Model of an ion on its second red and first blue sidebands: lowest level of a sector

A doublet (σz = ±1, σ₊ = σ₋† = |↑⟩⟨↓|) couples to an untruncated oscillator a. In units of a's quantum,
H = a†a + σz + 0.4(a²σ₊ + a†²σ₋) + (a†σ₊ + aσ₋).
Enclose the lowest energy E among the states that H connects to |0,↓⟩ (no quanta).

Bounds are rounded outwards (lower ones down, upper ones up). Gaps, misses and percentage errors come from the printed numbers.

a²σ₊ annihilates |0,↓⟩, and a†σ₊ and a†²σ₋ alternately generate |0,↓⟩, |1,↑⟩, |3,↓⟩, |4,↑⟩, |6,↓⟩, …. In this chain d(n) = ⟨n|H|n⟩ and β(n) = ⟨n−1|H|n⟩², counting sites from 0.
|3j,↓⟩: d(2j) = 3j − 1, β(2j) = 0.16(3j)(3j−1).
|3j+1,↑⟩: d(2j+1) = (3j+1) + 1 = 3j + 2, β(2j+1) = 3j+1.
Thus d = −1, 2, 2, 5, 5, 8, 8, 11, … and β = 0, 1, 0.96, 4, 4.8, 7, 11.52, 10, ….

For any weight q > 0, a link can lower the energy by at most qψ(n)² + (β/q)ψ(n−1)², by a completed square. So H ≥ diag R, with R(n) = d(n) − q(n) − β(n+1)/q(n+1) and q(0) = 0. The weights q(2j) = 0.8(3j) and q(2j+1) = 0.8(3j+1) give
R(2j) = 3j − 1 − 0.8(3j) − 1.25 = 0.6j − 2.25,
R(2j+1) = 3j + 2 − 0.8(3j+1) − 0.2(3j+2) = 0.8.
So R = −2.25, 0.8, −1.65, 0.8, −1.05, … and E ≥ R(0) = −2.25.

Now keep sites 0 to 5 exact. For the tail, q(2j) = 0.625(3j) and q(2j+1) = 0.625(3j+1) give
R(2j) = 3j − 1 − 0.625(3j) − 1.6 = 1.125j − 2.6,
R(2j+1) = 3j + 2 − 0.625(3j+1) − 0.256(3j+2) = 0.357j + 0.863.
Beyond site 5, R(n) ≥ R(6) = 0.775 ≥ x = −1.338, so there the pivots of H − x, eliminated inwards by p(n) = d(n) − x − β(n+1)/p(n+1), are at least q(n). From q(6) = 5.625, rounding down:
p(5): 9.338 − 11.52/5.625 → 7.29
p(4): 6.338 − 7/7.29 → 5.377
p(3): 6.338 − 4.8/5.377 → 5.445
p(2): 3.338 − 4/5.445 → 2.603
p(1): 3.338 − 0.96/2.603 → 2.969
p(0): 0.338 − 1/2.969 → 0.001
All are positive, so E ≥ −1.338. The state ψ = (50, −17, 6, −2, 1) has Σψ² = 2830 and Σdψ² = −2500 + 578 + 72 + 20 + 5 = −1825, and the links subtract 2(850√1 + 102√0.96 + 12√4 + 2√4.8) ≥ 1956.6, so ⟨H⟩ ≤ (−1825 − 1956.6)/2830 ≤ −1.336.

The coupling lowers the level by S = d(0) − E ≈ 0.337. Each row is a separate certificate, whose pivots keep more digits than the worked ones.
last site kept | lower (pivots) | upper (chain cut there) | gap/S | time
1 | −1.48 (tail) | −1.30 | 0.53 | 3 ms
2 | −1.356 | −1.328 | 0.083 | 3 ms
4 | −1.33717 | −1.33667 | 0.0015 | 3 ms
5 | −1.336927 | −1.336862 | 1.9e-4 | 3 ms
7 | −1.3369016 | −1.3369002 | 4.2e-6 | 4 ms
9 | −1.336901017 | −1.336900994 | 6.8e-8 | 5 ms
(tail): set by the least R further out.

The bound −2.25 misses by 271% of S, of which 35% is ⟨R⟩ − R(0) and 65% the dropped squares. Uncertified, ⟨a†a⟩ ≈ 0.153 and ⟨σz⟩ ≈ −0.796.

Second-order perturbation theory about site 0 gives −1 − 1/3 ≈ −1.3333, which is too high by 1.1% of S. Fourth order adds (1/3²)(1/3 − 0.96/3) ≈ 0.0015, and the sum, −1.3318, is too high by 1.5% of S.

With the couplings scaled by λ, new round weights, and the miss and S taken from each row's upper bound:
λ | bound from the least R | E | its miss/S
0.25 | −1.1000 | [−1.0209, −1.0208] | 381%
0.5 | −1.3125 | [−1.0834, −1.0833] | 275%
1.5 | −4.600 | [−1.853, −1.852] | 323%
2 | −13.50 | [−5.26, −5.25] | 194%